Confining the equilibrium size of ¹Σg⁺ in two electrons on four charges 3/4 (line with spacings R, 2R and R)

Two electrons move in the continuum around fixed point charges: X(1), X(2), X(3) and X(4) lie on a line in that order, with spacings R, 2R and R. In atomic units Ĥ = h₁ + h₂ + 1/r₁₂ + C/R, with h = −∇²/2 − (3/4)/r_X(1) − (3/4)/r_X(2) − (3/4)/r_X(3) − (3/4)/r_X(4). Here C/R is the centres' exact repulsion, so C is 2·(9/16)/1 + (9/16)/2 + 2·(9/16)/3 + (9/16)/4 = 1.921875. The point group is D∞h, of whose rotations about the z axis only multiples of 45° are used to sort the states. E(R) is the lowest level in ¹Σg⁺ (totally symmetric). Where is its minimum, with the shape held fixed?

Bounds are rounded outwards (lower ones down, upper ones up), C is rounded down in the bound for small R, and each chord's constant term comes from its rounded slope. Gaps and percentages come from the printed numbers, and the gaps are rounded up.

At each size, h is replaced by certified lower bounds on its levels, and 1/r₁₂ by the smaller (Q r₁₂ Q)⁻¹ on a set Q of orbital pairs. That is Bazley's lower bound on E, and it also gives a ρ below the next level. A normalized ψ of K correlated Gaussians gives the upper bound λ, with residual r = (Ĥ − λ)ψ. For a shift c that makes Ĥ + c positive, (Ĥ − E)(Ĥ − ρ)/(Ĥ + c) ≥ 0. This weighted form of Temple's inequality puts E within the gap μ(ρ + c)/(ρ − λ) of λ, for a certified μ ≥ ⟨r|(Ĥ + c)⁻¹|r⟩, rounded up far enough to cover the rounding of λ. An uncertified scan with a small basis locates the well and guides the choice of sizes. At R = 2.05, where ρ = −0.540 and c = 2.193:

K | λ | weighted gap
8 | −0.7956 | 0.0104·1.653/0.2556 ≤ 0.0673
16 | −0.7994 | 0.00240·1.653/0.2594 ≤ 0.0153
32 | −0.80023 | 0.000385·1.653/0.26023 ≤ 0.00245
64 | −0.800370 | 4.06×10⁻⁵·1.653/0.260370 ≤ 0.000258
128 | −0.8003847 | 3.08×10⁻⁶·1.653/0.2603847 ≤ 0.0000196
256 | −0.80038576 | 3.67×10⁻⁷·1.653/0.26038576 ≤ 0.00000233

The well's lowest upper bound is U = −0.80038576, at R = 2.05. Other sizes, each with its own c, can do with fewer Gaussians where they lie well above that:

R | Bazley | ρ | K | λ | weighted gap | best lower bound L | seconds
0.9 | −0.5896 | 0.011 | 8 | −0.5701 | 0.0138·2.776/0.5811 ≤ 0.0660 | −0.5896 | 8.7
1.55 | −0.7813 | −0.479 | 64 | −0.778577 | 5.17×10⁻⁵·1.772/0.299577 ≤ 0.000306 | −0.778883 | 14
1.87 | −0.7999 | −0.528 | 128 | −0.7981116 | 3.31×10⁻⁶·1.675/0.2701116 ≤ 0.0000206 | −0.7981322 | 31
1.99 | −0.8027 | −0.538 | 128 | −0.8001367 | 3.32×10⁻⁶·1.667/0.2621367 ≤ 0.0000212 | −0.8001579 | 29
2.03 | −0.8019 | −0.540 | 256 | −0.80035388 | 3.31×10⁻⁷·1.644/0.26035388 ≤ 0.00000210 | −0.80035598 | 83
2.044 | −0.8019 | −0.540 | 256 | −0.80038135 | 2.89×10⁻⁷·1.65/0.26038135 ≤ 0.00000184 | −0.80038319 | 87
2.05 | −0.8019 | −0.540 | 256 | −0.80038576 | 3.67×10⁻⁷·1.653/0.26038576 ≤ 0.00000233 | −0.80038809 | 83
2.062 | −0.8022 | −0.541 | 256 | −0.80038167 | 3.13×10⁻⁷·1.657/0.25938167 ≤ 0.00000200 | −0.80038367 | 87
2.075 | −0.8030 | −0.542 | 256 | −0.80035816 | 3.25×10⁻⁷·1.642/0.25835816 ≤ 0.00000207 | −0.80036023 | 85
2.12 | −0.8024 | −0.544 | 128 | −0.8001297 | 2.90×10⁻⁶·1.64/0.2561297 ≤ 0.0000186 | −0.8001483 | 28
2.25 | −0.7994 | −0.549 | 64 | −0.798336 | 3.68×10⁻⁵·1.627/0.249336 ≤ 0.000241 | −0.798577 | 15
2.7 | −0.7875 | −0.561 | 64 | −0.783618 | 3.33×10⁻⁵·1.598/0.222618 ≤ 0.000240 | −0.783858 | 13
4.5 | −0.6999 | −0.607 | 8 | −0.6938 | 0.0109·1.596/0.0868 ≤ 0.2005 | −0.6999 | 9.1
9.5 | −0.6008 | −0.595 | 8 | −0.5979 | 0.000834·1.773/0.0029 ≤ 0.5099 | −0.6008 | 22
20 | −0.5792 | −0.579 | 8 | −0.57880 | no bound | −0.5792 | 20

Scaling lengths by R turns R²Ĥ into a kinetic energy plus R times a fixed potential, so R²E is concave and lies above its chords. Between sizes a and b, R²(E − U) is therefore at least its own chord less |U|(R − a)(b − R). Give each size with L > U the reach w = R√((L − U)/|U|), rounded down. By Cauchy–Schwarz, E stays above U between two sizes whose reaches add up to more than the step between them:

R | L − U | w | w + next w, against the step
0.9 | 0.21078576 | 0.461 | 0.715 > 0.65
1.55 | 0.02150276 | 0.254 | 0.3532 > 0.32
1.87 | 0.00225356 | 0.0992 | 0.1327 > 0.12
1.99 | 0.00022786 | 0.0335 | 0.0458 > 0.04
2.03 | 0.00002978 | 0.0123 | 0.01596 > 0.014
2.044 | 0.00000257 | 0.00366 | —
2.05 | −0.00000233 | no reach | —
2.062 | 0.00000209 | 0.00333 | 0.01503 > 0.013
2.075 | 0.00002553 | 0.0117 | 0.0482 > 0.045
2.12 | 0.00023746 | 0.0365 | 0.1425 > 0.13
2.25 | 0.00180876 | 0.106 | 0.493 > 0.45
2.7 | 0.01652776 | 0.387 | 1.977 > 1.8
4.5 | 0.10048576 | 1.59 | 6.33 > 5
9.5 | 0.19958576 | 4.74 | 15.24 > 10.5
20 | 0.22118576 | 10.5 | —

For small R, uniting the centres and dropping the electrons' repulsion (1s², charge 3) gives E ≥ −9 + 1.9218/R, which is at least 0.60 up to R = 0.2. Its reach there is 0.264, and 0.725 > 0.7 joins it to R = 0.9. For large R, the lowest level of h is above −0.3501 at R = 20 and never falls on stretching (Lieb and Simon), so from there on E ≥ −0.7002 > U. Over all R, then, E is lowest between R = 2.044 and 2.062 (±0.44%). The chords there, rounded down to R²E ≥ 3.36078075 − 3.28020083R and 3.38011001 − 3.28962974R, keep E above −0.8003883 and −0.8003929, so that minimum is in [−0.8003929, −0.80038576]. The minimum is between 0.23788576 and 0.2378929 below separated centres with one 1s electron on a charge 3/4 and one 1s electron on another charge 3/4 (−9/32 − 9/32 = −0.5625), a depth known to ±0.0015%. Other ways of breaking up, or of changing shape, may lie lower. Bazley's bounds alone first exceed U at R = 1.87 and 2.25, going outwards.